The mixture A₂B₂C in a one-dimensional trap, with contact forces

Two bosons A of mass 2, two bosons B of mass 3 and one particle C of mass 2 move in ℝ, each with p²/2m + ½mx² (ħ = ω = 1). A pair at distance r has V = δ(r) for AA, V = −1.5δ(r) for AB, V = −0.5δ(r) for AC, V = −δ(r) for BB and V = −2δ(r) for BC. E is the ground-state energy.

Bounds, including those on the pairs' levels, are rounded outwards (lower ones down, upper ones up). The gap and percentages come from the printed numbers.

The total mass is 4 + 6 + 2 = 12. Post's identity makes H − 1/2 a sum of pair terms ½wp² + ½kr² + V, with k = mm′/12 and w = (m + m′)²/(12mm′). For gδ(r) the lowest level is η√(wk), where 2Γ(¾ − η/2)/Γ(¼ − η/2) = −γ and γ = g/(w³k)^¼.
pair | number | k | w | √(wk) | γ | η | level ≥
AA | 1 | 1/3 | 1/3 | 0.3333 | 3.000 | 1.1888 | 0.3962
AB | 4 | 1/2 | 25/72 | 0.41667 | −3.943602 | −7.76004 | −3.2334
AC | 2 | 1/3 | 1/3 | 0.33333 | −1.500 | −1.03273 | −0.3443
BB | 1 | 3/4 | 1/3 | 0.50000 | −2.44949 | −2.96002 | −1.4801
BC | 2 | 1/2 | 25/72 | 0.41667 | −5.258137 | −13.81498 | −5.7563
So E ≥ 0.5 + 0.3962 − 4 × 3.2334 − 2 × 0.3443 − 1.4801 − 2 × 5.7563 = −25.7187.

The internal kinetic energy of A₂ and B₂ can be reshared, since any normalized mix of pᵢ − P/N, pⱼ − P′/N′ and two species' relative momentum is conjugate to r, with P and P′ their total momenta. A share s from N bosons of total mass M gives like pairs w = 4s/M, and n unlike pairs √w = Σ√(s(N − 1)²/Mn) + √((M + M′)²/12MM′n). A gives 0.009 (was 1/3) to AA, 0.959 (was 1/2) to AB and 0.032 (was 1/6) to AC; B gives 0.269 (was 1/3) to AB, 0.337 (was 1/2) to BB and 0.394 (was 1/6) to BC (80 ms to optimize).
pair | w, rounded down | √(wk) | γ | η | level ≥
AA | 0.009 × 1 ≥ 0.0090000 | 0.05477 | 45.04 | 1.4752 | 0.0807
AB | [√(0.959 × 1/16) + √(0.269 × 1/24) + √(25/288)]² ≥ 0.41643 | 0.45631 | −3.44106 | −5.89958 | −2.6921
AC | [√(0.032 × 1/8) + √(3/16)]² ≥ 0.24627 | 0.2865 | −1.88231 | −1.7076 | −0.4893
BB | 0.337 × 2/3 ≥ 0.22466 | 0.41048 | −3.29299 | −5.39916 | −2.2163
BC | [√(0.394 × 1/12) + √(2/9)]² ≥ 0.42589 | 0.46146 | −4.511432 | −10.16428 | −4.6905
Now E ≥ 0.5 + 0.0807 − 4 × 2.6921 − 2 × 0.4893 − 2.2163 − 2 × 4.6905 = −22.7636.

From above take exp(−½Σar²), with a = 0.32 for AA, 6.2 for AB, 3 for AC, 9.2 for BB and 10 for BC. A pair has ⟨r²⟩ = (1/2)R and ⟨δ⟩ = 1/√(πR), where R is its resistance in a network of conductances a. Modes within A have stiffness 2 × 0.32 + 2 × 6.2 + 1 × 3 = 16.04 and within B have stiffness 2 × 6.2 + 2 × 9.2 + 1 × 10 = 40.8. Energies are rounded up.
pair | R | (1/4)a(1/m + 1/m′) | (1/4)kR | ⟨V⟩ | all such pairs
AA | 2/16.04 ≈ 0.12469 | 0.0800 | 0.0104 | 1.5978 | 1.6882
AB | (1/2)/16.04 + (1/2)/40.8 + 1/29.415 ≈ 0.077423 | 1.2917 | 0.0097 | −3.0414 | −6.9600
AC | (1/2)/16.04 + 1/17.07 ≈ 0.08975 | 0.7500 | 0.0075 | −0.9416 | −0.3682
BB | 2/40.8 ≈ 0.04902 | 1.5334 | 0.0092 | −2.5482 | −1.0056
BC | (1/2)/40.8 + 1/24.831 ≈ 0.052527 | 2.0834 | 0.0066 | −4.9233 | −5.6666
With the centre of mass, E ≤ −11.8122.

So −22.7636 ≤ E ≤ −11.8122. The gap 10.9514 is 39% of the trial state's Σ|⟨V⟩| = 28.0, and resharing closed 21% of Post's. Gaussians of the unrounded widths overshoot the reshared levels by totals of 1.5455 for AA, 4.0203 for AB, 0.4824 for AC, 0.8231 for BB and 3.6016 for BC, leaving 0.4785 for the trial state's extra kinetic energy and rounding. Attraction wins, as E is below the free 2.5. Without the trap this state has internal energy −12.398 or less, so some of the atoms bind by themselves.

Changing only AB gives:
V for AB | A's share to AB | Post | reshared | upper
1.5δ(r) | 0.388 | −10.702 | −8.072 | −0.538
−0.75δ(r) | 0.835 | −15.927 | −13.828 | −6.760
−3δ(r) | 0.994 | −64.619 | −51.873 | −28.242